Four electrons in a harmonic trap with a barrier, in one dimension

Four electrons (ħ = m = 1) move in the continuum on the whole line, in the potential v(x) = 0.125x² + 2 exp(−x²/0.25). They have the softened Coulomb repulsion w(r) = 1/√(r² + 0.25). E is the lowest singlet, and E′ the lowest triplet.

Bounds, including those on orbital energies and Onsager's cost, are rounded outwards (lower ones down, upper ones up). Gaps and the percentage recovered come from the printed numbers.

Cutting the line at ±8 with Neumann conditions can only lower E, and v ≥ 8.000 outside. With one, two, three or four electrons out there, their repulsion dropped and the rest bounded as below, the energy is at least 3.912 + 8.000 = 11.912, 1.812 + 2 × 8.000 = 17.812, 0.665 + 3 × 8.000 = 24.665 or 4 × 8.000 = 32.000. So a lower bound for |x| < 8 holds on the whole line, up to 11.912.

Inside the cuts, orbitals 1 to 6 have energies of at least 0.665, 0.810, 1.563, 1.826, 2.477, 2.831. Dropping w gives E ≥ 2 × 0.665 + 2 × 0.810 = 2.950.

Onsager: w is positive definite, so the four electrons with countercharges 0.8, 0.9, 0.9 and 0.8 at −2.5, −1.25, 1.25 and 2.5 have energy ≥ 0, self-terms included. In place of their repulsion, v gains 0.8w(|x + 2.5|) + 0.9w(|x + 1.25|) + 0.9w(|x − 1.25|) + 0.8w(|x − 2.5|), at a cost of ½(4 + 0.8² + 0.9² + 0.9² + 0.8²)w(0) + 1.44w(1.25) + 0.81w(2.5) + 1.44w(3.75) + 0.64w(5) ≤ 8.796. The new levels inside the cuts give E ≥ 2 × 3.172 + 2 × 3.302 − 8.796 = 4.152, recovering 34% of w's effect (about 3.51).

A preliminary trial state gives E ≤ 6.47. Bazley's inequality w ≥ P[P(w + c)⁻¹P]⁻¹P − c holds for any projection P and shift c > 0. If P keeps the orbital products with energy under the cutoff 6.47 + 6c, all others stay at or above 6.47, and a finite matrix gives the bound. Projected singly, the pairs in the orbitals (1,1,2,2), even or odd under exchange, would trade means for harmonic means:
pair | number | ⟨w⟩ | 1/⟨1/(w + 0.2)⟩ − 0.2
(1,1) even | 1 | 0.819 | 0.584
(1,2) odd | 3 | 0.783 − 0.413 ≈ 0.370 | 0.338
(1,2) even | 1 | 0.783 + 0.413 ≈ 1.196 | 0.994
(2,2) even | 1 | 0.787 | 0.519
First order is about 2.950 + 0.819 + 3 × 0.370 + 1.196 + 0.787 ≈ 6.862. The cutoff 7.67 keeps 117 singlets and gives 6.420. The best trial state's main configurations in the first eight orbitals have these uncertified weights.
orbitals | energy | in that matrix's lowest state | in the best trial state
(1,1,2,2) | 2 × 0.665 + 2 × 0.810 = 2.950 | 0.7093 | 0.6870
(1,1,2,4) | 2 × 0.665 + 0.810 + 1.826 = 3.966 | 0.1139 | 0.1193
(1,2,2,3) | 0.665 + 2 × 0.810 + 1.563 = 3.848 | 0.1018 | 0.1022
(1,2,2,5) | 0.665 + 2 × 0.810 + 2.477 = 4.762 | 0.0202 | 0.0230
(1,2,3,4) | 0.665 + 0.810 + 1.563 + 1.826 = 4.864 | 0.0136 | 0.0156
(1,1,2,6) | 2 × 0.665 + 0.810 + 2.831 = 4.971 | 0.0107 | 0.0123
(1,1,3,3) | 2 × 0.665 + 2 × 1.563 = 4.456 | 0.0087 | 0.0101
all others | – | 0.0218 | 0.0305

Rayleigh–Ritz with walls at ±8 gives upper bounds, and gaps are relative to w's effect, 3.51.
c | cutoff | Neumann states | lower | upper | gap | time
0.2 | 7.67 | 117 | 6.420 | 6.469 | 1.4% | 0.11 s
0.5 | 9.47 | 313 | 6.443 | 6.463 | 0.57% | 0.13 s
1 | 12.47 | 1078 | 6.4532 | 6.4601 | 0.20% | 1.0 s
At the fixed cutoff 9.47, c = 0.025 gives 6.431, c = 0.25 gives 6.438, c = 0.5 gives 6.443 and c = 0.55 gives only the omitted states' 9.47 − 6 × 0.55 = 6.17. Altogether 6.4532 ≤ E ≤ 6.4601.

The same method encloses the other states.
state | bound without w (inside the cuts) | main orbitals and weight | lower | upper | minus E
lowest triplet | 3.703 | (1,1,2,3), 58% | 6.8322 | 6.8376 | [0.3721, 0.3844]
lowest quintet | 4.864 | (1,2,3,4), 85% | 7.2971 | 7.2986 | [0.8370, 0.8454]
The ratio of the quintet's excitation energy to the triplet's lies in [2.177, 2.272].

Other repulsions give:
w | E | E′ − E
0.1/√(r² + 0.25) | [3.33770, 3.33834] | [0.71937, 0.72052]
0.25/√(r² + 0.25) | [3.9019, 3.9046] | [0.6641, 0.6688]
0.5/√(r² + 0.25) | [4.8027, 4.8084] | [0.5611, 0.5750]
1.5/√(r² + 0.25) | [7.893, 7.905] | [0.213, 0.242]